Elementary eigenfunctions of Li²⁺ beside an antiproton at E = −2/9

An electron in ℝ³ has H = −½Δ − 3/r_A + 1/r_B in atomic units, with A and B fixed R apart. In ξ = (r_A+r_B)/R and η = (r_B−r_A)/R, some eigenfunctions are an exponential times a polynomial. At which distances does that happen for axial angular momentum 0 and energy −2/9? Which levels are these, and what bounds follow at other R?

Bounds are rounded outwards (lower ones down, upper ones up). Slacks come from the printed bounds.

Put p = (1/3)R and ψ = f(ξ)g(η). Then 2r_Ar_B(H + 2/9) acts on fg as X + Y, where
X = −(ξ²−1)∂² − 2ξ∂ + p²(ξ²−1) − 6pξ and Y = −(1−η²)∂² + 2η∂ + p²(1−η²) − 12pη,
the last coefficients being R times the charges' sum 2 and difference 4. A solution needs Xf = αf and Yg = −αg. With s = ξ − 1, X acts as follows on the powers of s that multiply e^(−ps):
1 → −4p − 4ps,
s → −2 − 2s − 2ps²,
s² → −8s + (4p − 6)s².
So it keeps polynomials of degree 2. In w = −η − 1, −Y has the same form, and keeps those of degree 5:
1 → −10p − 10pw,
w → −2 + (−6p − 2)w − 8pw²,
w² → −8w + (−2p − 6)w² − 6pw³,
w³ → −18w² + (2p − 12)w³ − 4pw⁴,
w⁴ → −32w³ + (6p − 20)w⁴ − 2pw⁵,
w⁵ → −50w⁴ + (10p − 30)w⁵.

The leading minors of α minus the first tridiagonal matrix are
α + 4p,
α² + 4pα + 2α,
α³ + 8α² − 16p²α + 12α − 64p².
The leading minors of α minus the second tridiagonal matrix begin
α + 10p,
α² + 16pα + 2α + 60p²,
α³ + 18pα² + 8α² + 92p²α + 36pα + 12α + 120p³ − 280p²,
α⁴ + 16pα³ + 20α³ + 56p²α² + 128pα² + 108α² − 64p³α − 976p²α + 192pα + 144α − 240p⁴ − 4480p³ − 3360p².
Eliminating α, the two determinants share a root, for p ≠ 0, exactly when 30625p¹² − 3608550p¹⁰ + 135534384p⁸ − 1741742352p⁶ + 3971976912p⁴ + 320176800p² − 440899200 = 0. That has 5 positive roots. The zeros of f on ξ > 1 and of g on |η| < 1 then say which level it is, by Sturm's theorem, and it is named after its united-atom limit.

p ≈ 0.5609, R₀ in [1.6826, 1.6827], α ≈ −2.72: f ≈ (ξ+0.56)(ξ−3.48)e^(−pξ) has one node and g ≈ (η+12.36)(η+7.15)(η+3.81)(η+1.70)(η−0.70)e^(pη) has one node, so this is 3pσ.
p ≈ 1.712, R₀ in [5.1365, 5.1366], α ≈ −9.60: f ≈ (ξ+0.86)(ξ+0.19)e^(−pξ) has no node and g ≈ (η+3.86)(η+2.21)(η+1.26)(η−0.47)(η−0.90)e^(pη) has 2 nodes, so this is 3dσ.
p ≈ 4.684, R₀ in [14.053, 14.054], α ≈ 16.93: f ≈ (ξ−1.07)(ξ−1.38)e^(−pξ) has 2 nodes and g ≈ (η+2.13)(η+1.55)(η+1.21)(η+1.04)(η−0.92)e^(pη) has one node, so this is 4pσ.
p ≈ 6.002, R₀ in [18.006, 18.007], α ≈ −3.97: f ≈ (ξ+0.93)(ξ−1.09)e^(−pξ) has one node and g ≈ (η+1.63)(η+1.23)(η+1.04)(η−0.78)(η−0.96)e^(pη) has 2 nodes, so this is 4dσ.
p ≈ 7.547, R₀ in [22.641, 22.642], α ≈ −32.33: f ≈ (ξ+0.96)(ξ+0.78)e^(−pξ) has no node and g ≈ (η+1.29)(η+1.05)(η−0.65)(η−0.87)(η−0.98)e^(pη) has 3 nodes, so this is 4fσ.

By the virial theorem the product RE falls along a level as R grows. So (−2/9)R₀/R is a lower bound at every R < R₀, and an upper bound at every R > R₀. Here it is beside enclosures from long Laguerre and Legendre series with proved tails, the slack being its distance from their nearer end:
level | R | bound | enclosure | slack/(−E)
3pσ | 1.6 | E ≥ −0.2338 | [−0.2192, −0.2191] | 6.7%
3pσ | 1.8 | E ≤ −0.2077 | [−0.2270, −0.2269] | 8.5%
3dσ | 5 | E ≥ −0.2283 | [−0.2177, −0.2176] | 4.9%
3dσ | 5.5 | E ≤ −0.2075 | [−0.2353, −0.2352] | 12%
4pσ | 13 | E ≥ −0.2403 | [−0.2186, −0.2185] | 9.9%
4pσ | 15 | E ≤ −0.2081 | [−0.2252, −0.2251] | 7.6%
4dσ | 17 | E ≥ −0.2354 | [−0.2188, −0.2187] | 7.6%
4dσ | 19 | E ≤ −0.2105 | [−0.2254, −0.2253] | 6.6%
4fσ | 21 | E ≥ −0.2396 | [−0.2162, −0.2161] | 11%
4fσ | 24 | E ≤ −0.2096 | [−0.2265, −0.2264] | 7.4%